Lehmann's and Ritz's bounds from two functions for a quartic single well

(a) A particle on the line has H = −d²/dx² + V with V = x⁴ − x³/5 + x²/4 − 4x (ħ²/2m = 1). E₀ < E₁ < … are its levels. Enclose E₀ and E₁ with 2 × 2 matrices.
(b) As in (a), with V = x⁴ − x³/2 + x²/4 − 4x.

Bounds, including those on roots, are rounded outwards (lower ones down, upper ones up). Percentage gaps come from the rounded numbers as printed.

(a) The harmonic potential V₀ = 49x²/16 − 49x/12 has levels eₙ = (7/4)(2n + 1) − 49/36. Since
  V − V₀ + 9/4 = x⁴ − x³/5 − 45x²/16 + x/12 + 9/4 = (x² − x/10 − 29/20)² + (31/400)(x − 4/3)² + 7/720 ≥ 0
min–max gives E₂ ≥ 133/18 − 9/4 = 185/36 > 41/8.

Put K = H − 41/8, and take χ₁ = φ = e^(−(x − 1/2)²) and χ₂ = xφ. Then Kχ₁ = (x⁴ − x³/5 − 15x²/4 − 33/8)φ and Kχ₂ = (x⁵ − x⁴/5 − 15x³/4 − x/8 − 2)φ. Averaging over the normalized φ², x is Gaussian with mean 1/2 and variance 1/4, so ⟨x⟩ = 1/2, ⟨x²⟩ = 1/2, ⟨x³⟩ = 1/2, ⟨x⁴⟩ = 5/8, ⟨x⁵⟩ = 13/16, ⟨x⁶⟩ = 19/16, ⟨x⁷⟩ = 29/16, ⟨x⁸⟩ = 191/64, ⟨x⁹⟩ = 655/128 and ⟨x¹⁰⟩ = 1187/128. Then
  A₁₁ = (χ₁, Kχ₁) = ⟨x⁴ − x³/5 − 15x²/4 − 33/8⟩ = 5/8 − 1/10 − 15/8 − 33/8 = −219/40
  A₁₂ = (χ₁, Kχ₂) = ⟨x⁵ − x⁴/5 − 15x³/4 − x/8 − 2⟩ = 13/16 − 1/8 − 15/8 − 1/16 − 2 = −13/4
  A₂₂ = (χ₂, Kχ₂) = ⟨x⁶ − x⁵/5 − 15x⁴/4 − x²/8 − 2x⟩ = 19/16 − 13/80 − 75/32 − 1/16 − 1 = −381/160
  B₁₁ = (Kχ₁, Kχ₁) = ⟨x⁸ − 2x⁷/5 − 373x⁶/50 + 3x⁵/2 + 93x⁴/16 + 33x³/20 + 495x²/16 + 1089/64⟩ = 191/64 − 29/40 − 7087/800 + 39/32 + 465/128 + 33/40 + 495/32 + 1089/64 = 100997/3200
  B₁₂ = (Kχ₁, Kχ₂) = ⟨x⁹ − 2x⁸/5 − 373x⁷/50 + 3x⁶/2 + 157x⁵/16 − 23x⁴/20 + 1307x³/80 + 15x²/2 + 33x/64 + 33/4⟩ = 655/128 − 191/160 − 10817/800 + 57/32 + 2041/256 − 23/32 + 1307/160 + 15/4 + 33/128 + 33/4 = 127129/6400
  B₂₂ = (Kχ₂, Kχ₂) = ⟨x¹⁰ − 2x⁹/5 − 373x⁸/50 + 3x⁷/2 + 221x⁶/16 − 79x⁵/20 + 139x⁴/80 + 15x³ + x²/64 + x/2 + 4⟩ = 1187/128 − 131/64 − 71243/3200 + 87/32 + 4199/256 − 1027/320 + 139/128 + 15/2 + 1/128 + 1/4 + 4 = 87799/6400
and the overlaps are S = [[1, 1/2], [1/2, 1/2]]. A is negative definite, with determinant 15839/6400.

Write E = 41/8 − s. Ritz's det(A + sS) = 0 is 1600s² − 11960s + 15839 = 0, with roots of at least 5.754 and 1.72. Lehmann's det(B + sA) = 0 is 20273920s² − 173259824s + 314617713 = 0, with roots of at most 5.929 and 2.618. The latter is Ritz's method for 1/K on the vectors Kχ, and gives lower bounds on E₀ and E₁, since K has no third negative level.

So −0.804 ≤ E₀ ≤ −0.629 and 2.507 ≤ E₁ ≤ 3.405, gaps of 4.4% and 23% of the numerical spacing. The uncertified numerical values are −0.7027 and 3.2609.

(b) The harmonic potential V₀ = 49x²/16 − 147x/32 has levels eₙ = (7/4)(2n + 1) − 441/256. Since
  V − V₀ + 7/3 = x⁴ − x³/2 − 45x²/16 + 19x/32 + 7/3 = (x² − x/4 − 3/2)² + (1/8)(x − 5/8)² + 53/1536 ≥ 0
min–max gives E₂ ≥ 1799/256 − 7/3 = 3605/768 > 14/3.

Put K = H − 14/3, and take χ₁ = φ = e^(−(x − 1/2)²) and χ₂ = xφ. Then Kχ₁ = (x⁴ − x³/2 − 15x²/4 − 11/3)φ and Kχ₂ = (x⁵ − x⁴/2 − 15x³/4 + x/3 − 2)φ. Averaging over the normalized φ², x is Gaussian with mean 1/2 and variance 1/4, so ⟨x⟩ = 1/2, ⟨x²⟩ = 1/2, ⟨x³⟩ = 1/2, ⟨x⁴⟩ = 5/8, ⟨x⁵⟩ = 13/16, ⟨x⁶⟩ = 19/16, ⟨x⁷⟩ = 29/16, ⟨x⁸⟩ = 191/64, ⟨x⁹⟩ = 655/128 and ⟨x¹⁰⟩ = 1187/128. Then
  A₁₁ = (χ₁, Kχ₁) = ⟨x⁴ − x³/2 − 15x²/4 − 11/3⟩ = 5/8 − 1/4 − 15/8 − 11/3 = −31/6
  A₁₂ = (χ₁, Kχ₂) = ⟨x⁵ − x⁴/2 − 15x³/4 + x/3 − 2⟩ = 13/16 − 5/16 − 15/8 + 1/6 − 2 = −77/24
  A₂₂ = (χ₂, Kχ₂) = ⟨x⁶ − x⁵/2 − 15x⁴/4 + x²/3 − 2x⟩ = 19/16 − 13/32 − 75/32 + 1/6 − 1 = −115/48
  B₁₁ = (Kχ₁, Kχ₁) = ⟨x⁸ − x⁷ − 29x⁶/4 + 15x⁵/4 + 323x⁴/48 + 11x³/3 + 55x²/2 + 121/9⟩ = 191/64 − 29/16 − 551/64 + 195/64 + 1615/384 + 11/6 + 55/4 + 121/9 = 33227/1152
  B₁₂ = (Kχ₁, Kχ₂) = ⟨x⁹ − x⁸ − 29x⁷/4 + 15x⁶/4 + 515x⁵/48 − x⁴/3 + 27x³/2 + 15x²/2 − 11x/9 + 22/3⟩ = 655/128 − 191/64 − 841/64 + 285/64 + 6695/768 − 5/24 + 27/4 + 15/4 − 11/18 + 22/3 = 44183/2304
  B₂₂ = (Kχ₂, Kχ₂) = ⟨x¹⁰ − x⁹ − 29x⁸/4 + 15x⁷/4 + 707x⁶/48 − 13x⁵/3 − x⁴/2 + 15x³ + x²/9 − 4x/3 + 4⟩ = 1187/128 − 655/128 − 5539/256 + 435/64 + 13433/768 − 169/48 − 5/16 + 15/2 + 1/18 − 2/3 + 4 = 7985/576
and the overlaps are S = [[1, 1/2], [1/2, 1/2]]. A is negative definite, with determinant 1201/576.

Write E = 14/3 − s. Ritz's det(A + sS) = 0 is 144s² − 1020s + 1201 = 0, with roots of at least 5.591 and 1.491. Lehmann's det(B + sA) = 0 is 11068416s² − 93838368s + 170403271 = 0, with roots of at most 5.844 and 2.635.

So −1.178 ≤ E₀ ≤ −0.924 and 2.031 ≤ E₁ ≤ 3.176, gaps of 6.4% and 29% of the numerical spacing. The uncertified numerical values are −1.0457 and 2.9057.